Where Temple's bound loses for ¹Ag, ³B₃u and ¹B₃u in He₂H₂⁴⁺ (60° rhombus, R = 0.8 bohr)

Two electrons move in the continuum around fixed nuclei: He(1), H(1), He(2) and H(2) go round a rhombus of side R, whose angle at He(1) is 60°, where R = 0.8. In atomic units Ĥ = h₁ + h₂ + 1/r₁₂, with h = −∇²/2 − 2/r_He(1) − 1/r_H(1) − 2/r_He(2) − 1/r_H(2). Energies omit the nuclear repulsion, 1/0.8 + 4·2/0.8 + 4/1.3856 ≈ 14.137. The point group is D2h, with He(1) at (0.69, 0, 0), H(1) at (0, 0.40, 0), He(2) at (−0.69, 0, 0) and H(2) at (0, −0.40, 0). In each of the sectors ¹Ag (totally symmetric), ³B₃u (transforming like x) and ¹B₃u, the levels are E₀ ≤ E₁ ≤ …, with each multiplet counted once. How is a trial function's residual spread over kinetic energy, and what does weighting it gain?

Bounds are rounded outwards (lower ones and ρ down, upper ones up), and gaps and percentages come from the printed numbers. Gaps, w and w·m are rounded up, and shares of ‖r‖² down.

Certified lower bounds on the levels of h include −6.731 (1ag), −4.933 (1b₃u), −2.707 (2ag), −1.993 (2b₃u) and −1.173 (3b₃u). Their sums bound the levels of Ĥ, as the repulsion is positive. Bazley's projection, 1/r₁₂ ≥ (Q r₁₂ Q)⁻¹ with Q spanned by the pairs of 40 orbitals, restores part of it:

sector | some low configurations without repulsion | Bazley's E₀ ≥ | Bazley's E₁ ≥
¹Ag | (1ag)² −13.462, (1b₃u)² −9.866, 1ag 2ag −9.438 | −12.253 | −8.915
³B₃u | 1ag 1b₃u −11.664, 1ag 2b₃u −8.724, 1ag 3b₃u −7.904 | −10.856 | −8.239
¹B₃u | 1ag 1b₃u −11.664, 1ag 2b₃u −8.724, 1ag 3b₃u −7.904 | −10.370 | −8.205

For a normalized ψ of K symmetrized correlated Gaussians, λ = ⟨Ĥ⟩ is an upper bound and r = (Ĥ − λ)ψ is the residual. If λ < ρ ≤ E₁, then (Ĥ − E₀)(Ĥ − ρ) ≥ 0, which gives Temple's E₀ ≥ λ − ‖r‖²/(ρ − λ). Even with half its kinetic energy, h is certified to stay above −8.7. So with T the electrons' kinetic energy and any s > 0, Ĥ + c ≥ (T + s)/2 for c = 17.4 + s/2. Dividing the product by Ĥ + c discounts the residual's short wavelengths, and gives the weighted bound E₀ ≥ λ − μ(ρ + c)/(ρ − λ) for a certified μ ≥ 2⟨r|(T + s)⁻¹|r⟩. Both norms are rounded up far enough to cover the rounding of λ.

Both norms come from m(t) = ⟨r|exp(−tT)|r⟩, in which kinetic energies above about 1/t are damped: ‖r‖² = m(0), and μ must be at least 2∫exp(−st)m(t)dt over t > 0. That integrand is convex, so trapezoids overestimate it, and any μ ≥ Σ w·m will do. The weight w is exp(−st) times the lengths of the intervals beside t, with 2/s for the unbounded one. Each sector's first table has m for several bases, and that sum for the largest, all rounded up. Its second compares some smaller bases' gaps with their error, estimated by the height δ of their λ above the best one.

¹Ag has ρ = −8.915, s = 5 and c = 19.9:

t | m, K = 16 | m, K = 64 | m, K = 256 | w | w·m
0 | 2.31 | 0.434 | 0.0758 | 1.00×10⁻⁶ | 7.58×10⁻⁸
1×10⁻⁶ | not computed | not computed | 0.00420 | 5.00×10⁻⁶ | 2.10×10⁻⁸
5×10⁻⁶ | not computed | not computed | 0.00124 | 1.90×10⁻⁵ | 2.36×10⁻⁸
2×10⁻⁵ | not computed | 0.0575 | 0.000474 | 9.50×10⁻⁵ | 4.51×10⁻⁸
0.0001 | 0.911 | 0.0177 | 0.000156 | 0.000480 | 7.49×10⁻⁸
0.0005 | 0.348 | 0.00558 | 5.71×10⁻⁵ | 0.00190 | 1.09×10⁻⁷
0.002 | 0.135 | 0.00204 | 2.39×10⁻⁵ | 0.00941 | 2.25×10⁻⁷
0.01 | 0.0425 | 0.000546 | 6.06×10⁻⁶ | 0.0457 | 2.77×10⁻⁷
0.05 | 0.00952 | 7.32×10⁻⁵ | 6.99×10⁻⁷ | 0.148 | 1.04×10⁻⁷
0.2 | 0.00124 | 7.20×10⁻⁶ | 5.68×10⁻⁸ | 0.203 | 1.16×10⁻⁸

The sum is at most 9.67×10⁻⁷. With μ = 9.67×10⁻⁷ and λ = −12.19857413 the gap is 9.67×10⁻⁷·10.985/3.28357413 ≤ 0.00000324, against Temple's 0.0758/3.28357413 ≤ 0.0231. So E₀ ∈ [−12.19857737, −12.19857413].

K | λ | δ | ‖r‖² | μ | Temple gap/δ | weighted gap/δ
4 | −12.148 | 0.0506 | 6.57 | 0.0978 | 40 | 6.6
8 | −12.1862 | 0.0124 | 3.58 | 0.0264 | 88 | 7.1
16 | −12.1958 | 0.00277 | 2.31 | 0.00622 | 254 | 7.5
32 | −12.19819 | 0.000384 | 0.803 | 0.000946 | 637 | 8.2
64 | −12.198541 | 3.31×10⁻⁵ | 0.434 | 9.00×10⁻⁵ | 3993 | 9.1

³B₃u has ρ = −8.239, s = 5 and c = 19.9:

t | m, K = 16 | m, K = 64 | m, K = 256 | w | w·m
0 | 2.43 | 0.341 | 0.0753 | 1.00×10⁻⁶ | 7.53×10⁻⁸
1×10⁻⁶ | not computed | not computed | 0.00250 | 5.00×10⁻⁶ | 1.25×10⁻⁸
5×10⁻⁶ | not computed | not computed | 0.000698 | 1.90×10⁻⁵ | 1.33×10⁻⁸
2×10⁻⁵ | not computed | 0.0338 | 0.000297 | 9.50×10⁻⁵ | 2.83×10⁻⁸
0.0001 | 0.795 | 0.0120 | 0.000127 | 0.000480 | 6.10×10⁻⁸
0.0005 | 0.337 | 0.00312 | 4.85×10⁻⁵ | 0.00190 | 9.22×10⁻⁸
0.002 | 0.146 | 0.00118 | 1.96×10⁻⁵ | 0.00941 | 1.85×10⁻⁷
0.01 | 0.0316 | 0.000353 | 5.02×10⁻⁶ | 0.0457 | 2.30×10⁻⁷
0.05 | 0.00533 | 4.77×10⁻⁵ | 6.36×10⁻⁷ | 0.148 | 9.42×10⁻⁸
0.2 | 0.000622 | 5.39×10⁻⁶ | 4.99×10⁻⁸ | 0.203 | 1.02×10⁻⁸

The sum is at most 8.02×10⁻⁷. With μ = 8.02×10⁻⁷ and λ = −10.84502281 the gap is 8.02×10⁻⁷·11.661/2.60602281 ≤ 0.00000359, against Temple's 0.0753/2.60602281 ≤ 0.0289. So E₀ ∈ [−10.84502640, −10.84502281].

K | λ | δ | ‖r‖² | μ | Temple gap/δ | weighted gap/δ
4 | −10.804 | 0.0410 | 7.87 | 0.0771 | 75 | 8.5
8 | −10.832 | 0.0130 | 4.09 | 0.0275 | 121 | 9.5
16 | −10.8429 | 0.00212 | 2.43 | 0.00501 | 440 | 11
32 | −10.84478 | 0.000243 | 1.04 | 0.000571 | 1642 | 11
64 | −10.845002 | 2.08×10⁻⁵ | 0.341 | 5.72×10⁻⁵ | 6291 | 12

¹B₃u has ρ = −8.205, s = 5 and c = 19.9:

t | m, K = 16 | m, K = 64 | m, K = 256 | w | w·m
0 | 2.79 | 0.514 | 0.0751 | 1.00×10⁻⁶ | 7.51×10⁻⁸
1×10⁻⁶ | not computed | not computed | 0.00506 | 5.00×10⁻⁶ | 2.53×10⁻⁸
5×10⁻⁶ | not computed | not computed | 0.00139 | 1.90×10⁻⁵ | 2.65×10⁻⁸
2×10⁻⁵ | not computed | 0.0812 | 0.000583 | 9.50×10⁻⁵ | 5.54×10⁻⁸
0.0001 | 1.23 | 0.0272 | 0.000244 | 0.000480 | 1.18×10⁻⁷
0.0005 | 0.516 | 0.00738 | 0.000104 | 0.00190 | 1.98×10⁻⁷
0.002 | 0.206 | 0.00261 | 4.60×10⁻⁵ | 0.00941 | 4.33×10⁻⁷
0.01 | 0.0502 | 0.000702 | 1.25×10⁻⁵ | 0.0457 | 5.72×10⁻⁷
0.05 | 0.00888 | 0.000103 | 1.84×10⁻⁶ | 0.148 | 2.73×10⁻⁷
0.2 | 0.00113 | 1.19×10⁻⁵ | 1.73×10⁻⁷ | 0.203 | 3.52×10⁻⁸

The sum is at most 1.82×10⁻⁶. With μ = 1.83×10⁻⁶ and λ = −10.2866520 the gap is 1.83×10⁻⁶·11.695/2.0816520 ≤ 0.0000103, against Temple's 0.0751/2.0816520 ≤ 0.0361. So E₀ ∈ [−10.2866623, −10.2866520].

K | λ | δ | ‖r‖² | μ | Temple gap/δ | weighted gap/δ
4 | −10.230 | 0.0567 | 7.60 | 0.108 | 66 | 11
8 | −10.267 | 0.0197 | 5.75 | 0.0423 | 142 | 12
16 | −10.2832 | 0.00345 | 2.79 | 0.00764 | 389 | 12
32 | −10.28615 | 0.000502 | 1.02 | 0.00122 | 976 | 14
64 | −10.286606 | 4.60×10⁻⁵ | 0.514 | 0.000120 | 5368 | 15

At most 2.72 m(t) of ‖r‖² can lie at kinetic energies T < 1/t, so the rest lies higher. That share is shown for the largest basis, using a lower bound on its ‖r‖². The table also gives the factors by which the error and the two norms fall as K grows, and the enclosure's width relative to the ionization energy (the ion's ground energy, from a separate trial function, less this level's upper bound: −6.730 + 12.198 = 5.468 for ¹Ag, −6.730 + 10.845 = 4.115 for ³B₃u, −6.730 + 10.286 = 3.556 for ¹B₃u).

sector | share of ‖r‖² | K | δ falls by | μ by | ‖r‖² by | width | seconds for the largest basis
¹Ag | 1 − 2.72·0.00420/0.0755 ≥ 84% at T > 1000000 | 16 → 64 | 84 | 69 | 5.3 | 0.000059% | 97
³B₃u | 1 − 2.72·0.00250/0.0750 ≥ 90% at T > 1000000 | 16 → 64 | 102 | 88 | 7.1 | 0.000087% | 94
¹B₃u | 1 − 2.72·0.00506/0.0748 ≥ 81% at T > 1000000 | 16 → 64 | 75 | 64 | 5.4 | 0.00029% | 90